The 5fφ level of LiH³⁺ at R = 5 bohr

An electron in ℝ³ has H = −½Δ − 3/r_A − 1/r_B in atomic units, with A and B fixed 5 apart. In ξ = (r_A+r_B)/5 and η = (r_B−r_A)/5, 5fφ has axial angular momentum m = 3, one node in ξ and no node in η. We enclose the 5fφ eigenvalue E.

Bounds are rounded outwards (lower ones down, upper ones up). Gaps and percentages come from the printed numbers, unless stated otherwise.

At R = 0 the level is the 5f state of charge 4, at −8/25. At large R, 5fφ becomes A's n = 5 parabolic state with n₁ = 1, n₂ = 0, at −9/50.

With E = −(2/25)p², 2r_Ar_B(H−E) splits into
X = −∂(ξ²−1)∂ + 9/(ξ²−1) + p²(ξ²−1) − 20ξ on ξ > 1 and Y = −∂(1−η²)∂ + 9/(1−η²) + p²(1−η²) − 10η on |η| < 1.
Let α be X's second eigenvalue, and β Y's lowest. Both grow with p, and they cancel at the p of 5fφ. So any p and λ with α ≥ λ ≥ −β prove E ≥ −(2/25)p², and the reverse inequalities prove the reverse.

For a lower bound take p = 1.89 and λ = −13.5, and put ν = 20/2p = 1000/189 and x = 3.78(ξ−1). Expand in Laguerre functions, f = x^(3/2) e^(−x/2) Σ cₖLₖ⁽³⁾(x), whose squared norms go as the binomials C(k+3,3). X is the diagonal 7.56(k+2) − ν(ν−1) − 20, plus D†D with D = x d/dx + x/2 − 811/189, minus 17.01/(x+7.56). D†D is a sum of squares that link neighbouring k. The last term is −9/4 plus more squares, since f²x/(x+7.56) is the minimum of (f−d)² + xd²/7.56 over a second series d with coefficients dₖ. Dropping the squares that reach k ≥ 3 can only lower X + 13.5. It leaves a diagonal tail ≥ 6.34 and this form, exact in the proof and rounded here:
−16.33c₀² − 35.09c₁² − 12.14c₂² + (2.791c₀ + 4c₁)² + 4(1.791c₁ + 5c₂)² + 2.25(c₀ − d₀)² + 9(c₁ − d₁)² + 22.5(c₂ − d₂)² + 1.190(d₀ − d₁)² + 5.952(d₁ − d₂)².
Gaussian elimination, here and below on the exact form, gives the pivots 3.44 (d₀), −7.77 (c₀), 15.8 (d₁), 12.3 (c₁), 25.0 (d₂), 0.917 (c₂). Each negative one counts an eigenvalue under λ, and with one negative pivot, α ≥ −13.5.

On series Σ (2l+1)uₗPₗ⁽³⁾(η) of associated Legendre functions, Y − 13.5 has the form Σ C(l+3,6)[(2l+1)(l²+l−23.5)uₗ² + 10(l+4)(uₗ−uₗ₊₁)² + 3.5721(l+4)(l+5)(uₗ−uₗ₊₂)²/(2l+3)]. Dropping the squares that reach l ≥ 7 leaves a tail ≥ 32.5 and this symmetric 4×4 band matrix:
l | diagonal | to l+1 | to l+2 | pivot
3 | 11.73 | −70 | −22.23 | 11.7
4 | 573.2 | −560 | −163.7 | 155
5 | 5104 | −2520 | – | 1973
6 | 22886 | – | – | 17359
With no negative pivot, β ≥ 13.5 and E ≥ −(2/25)(1.89)² ≥ −0.2858.

For an upper bound keep every square, but set the coefficients with k ≥ 3 or l ≥ 7 to zero, which can only raise α and β. At p = 1.87, λ = −13.8 and ν = 1000/187, X + 13.8 gives
−16.74c₀² − 37.04c₁² − 17.79c₂² + (2.848c₀ + 4c₁)² + 4(1.848c₁ + 5c₂)² + 10(0.8476c₂)² + 2.25(c₀ − d₀)² + 9(c₁ − d₁)² + 22.5(c₂ − d₂)² + 1.203(d₀ − d₁)² + 6.016(d₁ − d₂)² + 18.05d₂²,
with pivots 3.45 (d₀), −7.85 (c₀), 15.9 (d₁), 11.7 (c₁), 43.0 (d₂), −7.50 (c₂), so α < −13.8. Y − 13.8 gives Σ C(l+3,6)[(2l+1)(l²+l−23.8)uₗ² + 10(l+4)(uₗ−uₗ₊₁)² + 3.4969(l+4)(l+5)(uₗ−uₗ₊₂)²/(2l+3)], which is about −388 at (u₃, u₄, u₅, u₆) = (31, 5, 1, 0). So β < 13.8 and E < −0.2797.

Keeping N Laguerre and L Legendre terms, and tuning p, gives these bounds on E. The spreads are the distances between the two bounds on α, and on β, at the true p.
N | L | α spread | β spread | lower | upper | gap/(−E) | time
0 | 0 | – | – | −0.541 | none | – | 7 ms
3 | 2 | 0.1 | 6 | −0.348 | −0.280 | 24% | 8 ms
3 | 4 | 0.1 | 0.04 | −0.2845 | −0.2826 | 0.67% | 8 ms
4 | 6 | 0.0001 | 4×10⁻⁵ | −0.2833353 | −0.2833335 | 0.00064% | 8 ms
5 | 8 | 3×10⁻⁶ | 1×10⁻⁸ | −0.283334197 | −0.283334171 | 9.2×10⁻⁶% | 8 ms
The first row, with no squares, solves 12p + 10/p − 100/p² = 20.25. With long cuts but one whole group of squares omitted, the bound is −0.376 without 10(1−η) (33% too low), −0.351 without D†D (24% too low), −0.316 without p²(1−η²) (12% too low) and −0.2918 without the differences of the dₖ (3.0% too low).

Uncertified, the eigenfunctions of X and Y for 5fφ have ⟨ξ⟩ = 2.695, ⟨ξ²⟩ = 8.807, ⟨η⟩ = 0.278 and ⟨η²⟩ = 0.171. So ⟨1/r_A⟩ = (2/5)(2.695 + 0.278)/(8.807 − 0.171) = 0.138, ⟨1/r_B⟩ = (2/5)(2.695 − 0.278)/(8.807 − 0.171) = 0.112. Their unrounded values give ⟨−½Δ⟩ = 0.242 and, by the virial theorem, dE/dR = 0.0083.

Stretching LiH³⁺ in 5fφ, cuts that reach a gap of 0.01% before rounding give:
R | p | N | L | E
2.5 | 0.98 | 4 | 4 | [−0.30570, −0.30567]
5 | 1.9 | 4 | 5 | [−0.28335, −0.28333]
8 | 2.9 | 4 | 6 | [−0.26202, −0.26199]
12 | 4.2 | 4 | 8 | [−0.24306, −0.24305]
20 | 6.7 | 4 | 10 | [−0.22255, −0.22253]
40 | 13 | 4 | 14 | [−0.20320, −0.20319]